Two-electron density-matrix bounds for cyclotrisilane (Si₃H₆), (12e, 12o)

The model geometry is D3h, with these bond lengths in Å: Si1–Si2, Si1–Si3, Si2–Si3 2.34; Si1–H1, Si1–H2, Si2–H3, Si2–H4, Si3–H5, Si3–H6 1.47. Angle: H1–Si1–Si2 122°. Dihedral: Si3–Si1–Si2–H3 about −111°. H is the Coulomb Hamiltonian of 12 electrons in the 12 natural orbitals of a ¹A₁ CASSCF/def2-SVP solution, with 18 inner orbitals (9 a₁, 1 a₂, 2 b₁, 6 b₂) kept full. This finite model is defined by its integrals in double precision, and its lower bounds say nothing about the continuum.

Orbitals (C2v labels; main atomic weights):
1 (a₁): σ(Si1–H1, Si1–H2); H1/H2 1s 33%, H3/H4/H5/H6 1s 17%, Si1 3p 15%
2 (b₂): σ(Si–H); H3/H4/H5/H6 1s 50%, Si2/Si3 3p 24%
3 (a₁): σ(Si–H); H 1s 53%, Si 3p 29%
4 (b₁): σ(Si–H); H 1s 50%, Si 3p 49%
5 (a₂): σ(Si–H); H3/H4/H5/H6 1s 60%, Si2/Si3 3p 39%
6 (b₁): σ(Si1–H1, Si1–H2); H1/H2 1s 40%, Si1 3p 26%, H3/H4/H5/H6 1s 20%
7 (b₁): σ*(Si–H); H 1s 49%, Si 3p 48%
8 (a₁): σ*(Si–Si, Si–H); H1/H2 1s 31%, Si1 3s 24%, H3/H4/H5/H6 1s 15%
9 (b₂): σ*(Si–Si, Si–H); H3/H4/H5/H6 1s 46%, Si2/Si3 3s 35%
10 (a₁): σ*(Si–H); H 1s 42%, Si 3s 30%
11 (a₂): σ*(Si–H); Si2/Si3 3p 57%, H3/H4/H5/H6 1s 38%
12 (b₁): σ*(Si1–H1, Si1–H2); Si1 3p 38%, H1/H2 1s 25%, Si2/Si3 3p 19%

The determinant Φ with occupations |222222000000⟩ lies at −869.9538 hartree. E is H's lowest singlet eigenvalue, in millihartree (mEh) from there, and −E will be called the correlation energy. How closely does each positivity condition bound E, and what does it forbid?

Energy bounds are rounded outwards (lower ones down, upper ones up). The gaps and percentages that follow come from the printed numbers, and are rounded down where marked ≥.

⟨H⟩ is linear in the one- and two-electron density matrices (the moments), so its minimum under conditions that every state obeys is a lower bound, here certified in interval arithmetic. The minimizing moments are called the optimum. With annihilators a, occupations n = a†a and their total N, ⟨B†B⟩ ≥ 0 for any linear combination B of monomials aa (D), a†a† (Q) or a†a (G). For aaa (T1) or a†aa (T2), the three-electron terms cancel in ⟨B†B + BB†⟩ ≥ 0. The moments are spin-invariant, and obey the sum rules ⟨X(N − 12)⟩ = ⟨XS_z⟩ = 0 for X = 1 or a†a. So the 12 electrons form 21 singlet and 45 triplet pairs, as do the 12 holes. The 1,446 distinct moments fill blocks of these sizes.
operators | A₁ | A₂ | B₁ | B₂
D, Q, spin 0 | 26 | 16 | 20 | 16
D, Q, spin 1 | 14 | 16 | 20 | 16
G, spin 0 | 40 | 32 | 40 | 32
G, spin 1 | 40 | 32 | 40 | 32
T1, spin 1/2 | 148 | 138 | 148 | 138
T1, spin 3/2 | 52 | 58 | 52 | 58
T2, spin 1/2 | 448 | 416 | 448 | 416
T2, spin 3/2 | 200 | 196 | 200 | 196

H couples Φ by V = 66 mEh to a function with occupations |212212001010⟩ that lies Δ = 1922 above it, so those two alone reach about Δ/2 − √(V² + Δ²/4) = −2.3. Full CI (57,008 ¹A₁ functions) gives a state Ψ with the leading weights |222222000000⟩ 0.942, |212212001010⟩ 0.0020, |122221010001⟩ 0.0020, |222112100010⟩ 0.0016, |222121100001⟩ 0.0016, |222121010100⟩ 0.0014 and occupations 1.984, 1.984, 1.983, 1.979, 1.976, 1.976, 0.024, 0.022, 0.022, 0.021, 0.015, 0.015. Ψ proves E ≤ −82.6691 and is numerically exact, so a lower bound's gap to that is its own slack. Among cheaper upper bounds, CISD (193 functions) gives −78.9, CISDT (1,523 functions) gives −79.0 and CISDTQ (7,174 functions) gives −82.592.

In the ladder, Pauli caps each spin orbital at one electron. An eigenvalue is the least value of a condition's mean square over B with coefficients of norm 1, and the last column has those below −10⁻⁵ of the next two conditions, at each optimum.
conditions | E ≥ | gap | gap over −E | seconds | eigenvalues
D | −4999 | 4916.3309 | 5947% | 1.1 | Q −3.6, G −13
D+Pauli | −4687 | 4604.3309 | 5570% | 1.1 | Q −1.0, G −10
DQ | −346 | 263.3309 | 319% | 1.3 | G −5.0, T1 −0.50
DG | −85.97 | 3.3009 | 4.0% | 1.9 | Q −0.024, T1 −0.022
DQG | −85.10 | 2.4309 | 2.9% | 2.2 | T1 −0.0045, T2 −0.012
DQG+T1 | −83.084 | 0.4149 | 0.50% | 7.0 | T2 −0.00088
DQG+T2 | −82.6770 | 0.0079 | 0.0096% | 49 | –
DQG+T1+T2 | −82.6770 | 0.0079 | 0.0096% | 65 | –

D alone lets orbital 2 [σ(Si–H)] hold 4.53 electrons, and Pauli closes 6.3% of the D gap.

The D+Pauli optimum violates Q, for example on orbitals 1 [σ(Si1–H1, Si1–H2)] and 2 [σ(Si–H)]. For B = a†₁↑a†₂↓, B†B = (1−n₁↑)(1−n₂↓) = 1 − n₁↑ − n₂↓ + n₁↑n₂↓ has the mean 0.001 in Ψ, but −0.982 in that optimum. In all, Q closes 94% of the D+Pauli gap. Imposing this inequality alone gains next to nothing. All of Q on these 2 orbitals gives E ≥ −4682, or 0.1% of the gain from Q.

The DQ optimum violates G, for example on orbitals 3, 4 [σ(Si–H)]. For B = a†₄↑a₃↑, B†B = n₃↑(1−n₄↑) = n₃↑ − n₃↑n₄↑ has the mean 0.010 in Ψ, but −1.586 in that optimum. In all, G closes 99.1% of the DQ gap. Imposing this inequality alone gains next to nothing. All of G on these 2 orbitals gains next to nothing.

The DG optimum violates Q, for example on orbitals 5 [σ(Si–H)], 6 [σ(Si1–H1, Si1–H2)] and 7 [σ*(Si–H)]. Take B₁ = a†₇↑a†₇↓, B₂ = a†₅↑a†₅↓ and B₃ = a†₆↑a†₆↓.
rounded mean of | Ψ | DG
B₁†B₁ = (1−n₇↑)(1−n₇↓) = 1 − n₇↑ − n₇↓ + n₇↑n₇↓ | 0.9791 | 0.9857
B₂†B₂ = (1−n₅↑)(1−n₅↓) = 1 − n₅↑ − n₅↓ + n₅↑n₅↓ | 0.0039 | 0.0040
B₃†B₃ = (1−n₆↑)(1−n₆↓) = 1 − n₆↑ − n₆↓ + n₆↑n₆↓ | 0.0039 | 0.0040
B₁†B₂ = a₇↓a₇↑a†₅↑a†₅↓ = a†₅↑a†₅↓a₇↓a₇↑ | −0.0259 | −0.0557
B₁†B₃ = a₇↓a₇↑a†₆↑a†₆↓ = a†₆↑a†₆↓a₇↓a₇↑ | −0.0259 | −0.0557
B₂†B₃ = a₅↓a₅↑a†₆↑a†₆↓ = a†₆↑a†₆↓a₅↓a₅↑ | 0.0013 | −0.0037
For B = B₁ + 6B₂ + 6B₃, the last column gives ⟨B†B⟩ = 0.9857 + 36×0.0040 + 36×0.0040 − 12×0.0557 − 12×0.0557 − 72×0.0037 = −0.3295, against 0.7319 in Ψ. In all, Q closes 26% of the DG gap. Imposing this 3×3 block alone gains next to nothing. All of Q on these 3 orbitals gains next to nothing.

The DQG optimum violates T1, for example on orbitals 4 [σ(Si–H)], 6 [σ(Si1–H1, Si1–H2)], 7, 11 [σ*(Si–H)] and 12 [σ*(Si1–H1, Si1–H2)]. Take B₁ = a₁₂↑a₁₁↑a₆↓ and B₂ = a₁₁↑a₇↑a₄↓ (braces are anticommutators).
rounded mean of | Ψ | DQG
{B₁†, B₁} = n₆↓n₁₁↑n₁₂↑ + (1−n₆↓)(1−n₁₁↑)(1−n₁₂↑) = 1 − n₆↓ − n₁₁↑ − n₁₂↑ + n₆↓n₁₁↑ + n₆↓n₁₂↑ + n₁₁↑n₁₂↑ | 0.0086 | 0.0078
{B₂†, B₂} = n₄↓n₇↑n₁₁↑ + (1−n₄↓)(1−n₇↑)(1−n₁₁↑) | 0.0066 | −0.0001
{B₁†, B₂} = −[n₁₁↑ + (1−n₁₁↑)]a†₆↓a†₁₂↑a₇↑a₄↓ = −a†₆↓a†₁₂↑a₇↑a₄↓ | 0.0020 | 0.0029
The last column's −0.0001 for B₂ is already impossible, and the cross term makes it worse. For B = B₁ − 2B₂, ⟨B†B + BB†⟩ = 0.0078 − 4×0.0001 − 4×0.0029 = −0.0042, against 0.0270 in Ψ. In all, T1 closes 83% of the DQG gap. Imposing this 2×2 block alone gains next to nothing. All of T1 on these 5 orbitals gains next to nothing.

The DQG optimum violates T2, for example on orbitals 3, 4 [σ(Si–H)] and 7, 10 [σ*(Si–H)]. Take B₁ = a†₁₀↓a₄↑a₃↑, B₂ = a†₃↓a₁₀↑a₄↑, B₃ = a†₄↓a₇↑a₄↑ and B₄ = a†₃↓a₇↑a₃↑.
rounded mean of | Ψ | DQG
{B₁†, B₁} = n₃↑n₄↑(1−n₁₀↓) + (1−n₃↑)(1−n₄↑)n₁₀↓ = n₁₀↓ + n₃↑n₄↑ − n₃↑n₁₀↓ − n₄↑n₁₀↓ | 0.9742 | 0.9812
{B₂†, B₂} = (1−n₃↓)n₄↑n₁₀↑ + n₃↓(1−n₄↑)(1−n₁₀↑) | 0.0090 | 0.0064
{B₃†, B₃} = n₄↑(1−n₄↓)n₇↑ + (1−n₄↑)n₄↓(1−n₇↑) | 0.0080 | 0.0028
{B₄†, B₄} = n₃↑(1−n₃↓)n₇↑ + (1−n₃↑)n₃↓(1−n₇↑) | 0.0070 | 0.0022
{B₁†, B₂} = [n₄↑ + (1−n₄↑)]a†₃↑a†₃↓a₁₀↓a₁₀↑ = a†₃↑a†₃↓a₁₀↓a₁₀↑ | −0.0188 | 0.0016
{B₁†, B₃} = [n₄↑ + (1−n₄↑)]a†₃↑a†₄↓a₁₀↓a₇↑ = a†₃↑a†₄↓a₁₀↓a₇↑ | −0.0175 | −0.0304
{B₁†, B₄} = [n₃↑ + (1−n₃↑)]a†₃↓a†₄↑a₁₀↓a₇↑ = a†₃↓a†₄↑a₁₀↓a₇↑ | 0.0179 | 0.0160
{B₂†, B₃} = −[n₄↑ + (1−n₄↑)]a†₄↓a†₁₀↑a₇↑a₃↓ = −a†₄↓a†₁₀↑a₇↑a₃↓ | 0.0019 | 0.0028
{B₂†, B₄} = [(1−n₃↓) + n₃↓]a†₄↑a†₁₀↑a₇↑a₃↑ = a†₄↑a†₁₀↑a₇↑a₃↑ | −0.0022 | −0.0021
{B₃†, B₄} = [n₇↑ + (1−n₇↑)]a†₃↓a†₄↑a₄↓a₃↑ = a†₃↓a†₄↑a₄↓a₃↑ | −0.0014 | 0.0007
For B = B₁ − 9B₂ + 14B₃ − 12B₄, the last column gives ⟨B†B + BB†⟩ = 0.9812 + 81×0.0064 + 196×0.0028 + 144×0.0022 − 18×0.0016 − 28×0.0304 − 24×0.0160 − 252×0.0028 − 216×0.0021 − 336×0.0007 = −0.2932, against 3.2144 in Ψ. In all, T2 closes 99.7% of the DQG gap. Imposing this 4×4 block alone gains next to nothing. All of T2 on these 4 orbitals gains next to nothing.

T2 closes 98% of the DQG+T1 gap. Its eigenvalue −0.00088 at that optimum belongs to B = 0.22 a†₁₁↓a₉↓a₉↑ − 0.21 a†₅↑a₉↑a₂↑ − 0.19 a†₅↓a₉↑a₂↓ + 0.17 a†₁₁↓a₇↓a₇↑ + 0.15 n₉↓a₁₁↑ + …

The optima's moments, here and above, are uncertified. In this selection, n with no arrow counts both spins.
rounded mean of | Ψ | DQG+T1+T2 | DQG+T1 | DQG | DQ
n₁, n₂ | 1.984 | 1.984 | 1.984 | 1.982 | 1.000
n₃ | 1.983 | 1.983 | 1.983 | 1.981 | 1.000
n₄ | 1.979 | 1.979 | 1.979 | 1.979 | 1.000
n₅, n₆ | 1.976 | 1.976 | 1.976 | 1.977 | 1.000
n₇ | 0.024 | 0.024 | 0.024 | 0.027 | 1.000
n₈, n₉ | 0.022 | 0.022 | 0.022 | 0.021 | 1.000
n₁₀ | 0.021 | 0.021 | 0.020 | 0.020 | 1.000
n₁₁, n₁₂ | 0.015 | 0.015 | 0.015 | 0.016 | 1.000
a†₉↑a†₉↓a₅↓a₅↑ | −0.032 | −0.032 | −0.035 | −0.038 | 0.000
a†₈↑a†₈↓a₁↓a₁↑ | −0.027 | −0.027 | −0.029 | −0.038 | 0.000
a†₇↑a†₇↓a₄↓a₄↑ | −0.027 | −0.027 | −0.026 | −0.051 | 0.000

So −82.6770 ≤ E ≤ −82.6691. CISD provably holds at least 78.9/85.10 ≥ 92.7% of the correlation energy by DQG, and 78.9/82.6770 ≥ 95.4% by DQG+T1+T2.